One biased qubit and three modes with longitudinal, quadrature and tilted coupling

With Pauli matrices X, Y, Z and untruncated oscillators a, b and c, in units of a's quantum,
H = 0.25(X + Z) + a†a + 1.5b†b + 0.5c†c + 0.8Z(a + a†) + [0.6iYb† + h.c.] + (0.4X + 0.2Z)(c + c†).
Bound the ground energy E from below, by sums of squares and by constraints on the ground state's moments.

Bounds are rounded outwards (lower ones down, upper ones up). Gaps and percentages come from the printed numbers, unless stated otherwise.

H is real. A Ritz state with up to 12 quanta gives E ≤ −1.24053379, which is S ≈ 0.887 below the uncoupled level at −0.354. Dropping the squares A†A with A = 0.8Z + a, 1.5A†A with A = 0.4iY + b and 0.5A†A with A = 0.8X + 0.4Z + c leaves −1.28 + 0.25(X + Z), so E ≥ −1.6336, a gap of 0.44 S.

Any other squares A†A may be dropped too, if what remains acts on the qubit alone. Letting A combine a, a†, b, b†, c, c† and qubit operators of the same symmetry gives −1.4517, closing 46% of that gap. Further terms in A, the best pair first, with the runners-up in brackets:
iYa and iYa†: −1.3222, 79% closed (in their place, the pair with iYc would reach about −1.3224 and that with Xa −1.3463).
Zb and Zb†: −1.2711, 92% closed (in their place, the pair with iYb would reach about −1.2867 and that with iYc −1.2867).
Xa and Xa†: −1.2574, 96% closed (in their place, the pair with Za would reach about −1.2640 and that with iYb −1.2670).
iYc and iYc†: −1.2516, 97% closed (in their place, the pair with Xc would reach about −1.2525 and that with Xb −1.2536).
Xc and Xc†: −1.2456, 99% closed (in their place, the pair with Zc would reach about −1.2491 and that with Za −1.2501).

Pruned and rounded, such a certificate is H = R + Σ Qᵢⱼvᵢ†vⱼ, with Q positive semidefinite and given by its lower triangle:
v = (1, X, iY, Z, c, c†, iYa, iYa†, Zb, Zb†),
Q = [0.11; 0.166, 0.903; −0.068, −0.088, 0.051; 0.037, 0.146, −0.041, 0.113; −0.027, 0.283, −0.011, 0.197, 0.479; 0.027, 0.117, −0.011, 0.003, 0, 0.021; −0.039, −0.65, −0.033, 0.066, −0.014, −0.105, 0.948; −0.039, −0.15, 0.033, −0.066, −0.105, −0.014, 0, 0.052; 0.045, 0.41, −0.027, 0.041, 0.023, 0.071, −0.032, −0.132, 1.451; −0.045, −0.19, 0.027, −0.041, −0.071, −0.023, 0.132, 0.032, 0, 0.049].
Expanding reproduces H's terms with oscillators, for example:
Za: 0.65 + 0.15 = 0.8
iYb: −0.41 − 0.19 = −0.6
Xc: 0.283 + 0.117 = 0.4
Zc: 0.197 + 0.003 = 0.2
a†a: 0.948 + 0.052 = 1
b†b: 1.451 + 0.049 = 1.5
c†c: 0.479 + 0.021 = 0.5
a: −0.033 + 0.033 = 0
b: 0.041 − 0.041 = 0
c: −0.027 + 0.027 = 0
What remains is R = −1.299, so E ≥ −1.299. This short version closes 85% of the first gap.

Allowing every A that is linear in the oscillators is the same as minimizing ⟨H⟩ over moments of degree 2 with all ⟨A†A⟩ ≥ 0, and gives −1.2443. An eigenstate also has ⟨[H, O]⟩ = 0, which that optimum violates. Of the most violated cases, these four gain most, with shares from unrounded bounds:
[H, Za] = −0.8 − 0.5iYa − Za + 1.2(Xab − Xb†a) − 0.8i(Yac + Yc†a) has the mean 0.016. Imposed alone, it closes 2.9% of what is left.
[H, iYb] = 0.6 + 0.5(Xb − Zb) − 1.5iYb + 1.6(Xab + Xa†b) + 0.4(Xbc + Xc†b) − 0.8(Zbc + Zc†b) has the mean −0.014. Imposed alone, it closes 1.0% of what is left.
[H, Zc] = −0.2 − 0.4iY − 0.5iYc − 0.5Zc + 1.2(Xbc − Xb†c) − 0.8i(Yc² + Yc†c) has the mean 0.0086. Imposed alone, it closes under 1% of what is left.
[H, Xa] = 0.8iY − Xa + 0.5iYa + 1.6i(Ya² + Ya†a) − 1.2(Zab − Zb†a) + 0.4i(Yac + Yc†a) has the mean 0.011. Imposed alone, it closes under 1% of what is left.
A ground state has ⟨O†[H, O]⟩ ≥ 0 as well, since O cannot lower its energy. The cases that limit the fourth moments are
O = a²: ⟨1.6Za†²a + 2a†²a²⟩ ≤ 0.
O = ab: ⟨0.6iYa†b†a + 0.8Za†b†b + 2.5a†b†ab⟩ ≤ 0.
O = ac: ⟨0.4Xa†c†a + 0.2Za†c†a + 0.8Za†c†c + 1.5a†c†ac⟩ ≤ 0.
O = b²: ⟨1.2iYb†²b + 3b†²b²⟩ ≤ 0.
O = bc: ⟨0.4Xb†c†b + 0.2Zb†c†b + 0.6iYb†c†c + 2b†c†bc⟩ ≤ 0.
O = c²: ⟨0.8Xc†²c + 0.4Zc†²c + c†²c²⟩ ≤ 0.

In the table O runs over the products whose commutator fits the degree, and ⟨Oᵢ†[H, Oⱼ]⟩ is a positive matrix.
constraints | moments | lower bound | gap/S | time
degree 2: squares | 59 | −1.2443 | 0.0042 | 10 ms
and [H, O] | 59 | −1.2429 | 0.0027 | 20 ms
and O†[H, O] | 59 | −1.2429 | 0.0027 | 30 ms
degree 4: squares alone | 429 | −1.2443 | 0.0042 | 0.4 s
and O†[H, O] for O = a², ab, ac, b², bc, c² | 429 | −1.24084 | 3.5e-4 | 0.3 s
and [H, O] | 429 | −1.24067 | 1.5e-4 | 0.5 s
and O†[H, O] | 429 | −1.24053394 | 1.7e-7 | 0.8 s
Squares of degree 4 alone gain nothing, as their quartic terms cannot cancel. The solver's residuals are bounded with the ground state's ‖aᵏψ‖ ≤ 0.8ᵏ, ‖bᵏψ‖ ≤ 0.4ᵏ and ‖cᵏψ‖ ≤ 1.2ᵏ, which follow from taking those powers for O. Maximizing ⟨H⟩ under the last row's constraints gives E ≤ −1.240492 with no trial state.

With ⟨H⟩ held below the Ritz bound, the sixth row encloses these moments of the equal mixture of ground states:
moment | first row's optimum (uncertified) | proved
⟨X⟩ | −0.467 | [−0.4740, −0.4731]
⟨Z⟩ | −0.770 | [−0.7860, −0.7849]
⟨Za⟩ | −0.591 | [−0.5882, −0.5878]
⟨iYb⟩ | 0.142 | [0.1373, 0.1376]
⟨Xc⟩ | −0.396 | [−0.3953, −0.3949]
⟨Zc⟩ | −0.512 | [−0.5187, −0.5179]
⟨a²⟩ | 0.472 | [0.4702, 0.4706]
⟨a†a⟩ | 0.424 | [0.4250, 0.4257]
⟨b†b⟩ | 0.024 | [0.0222, 0.0224]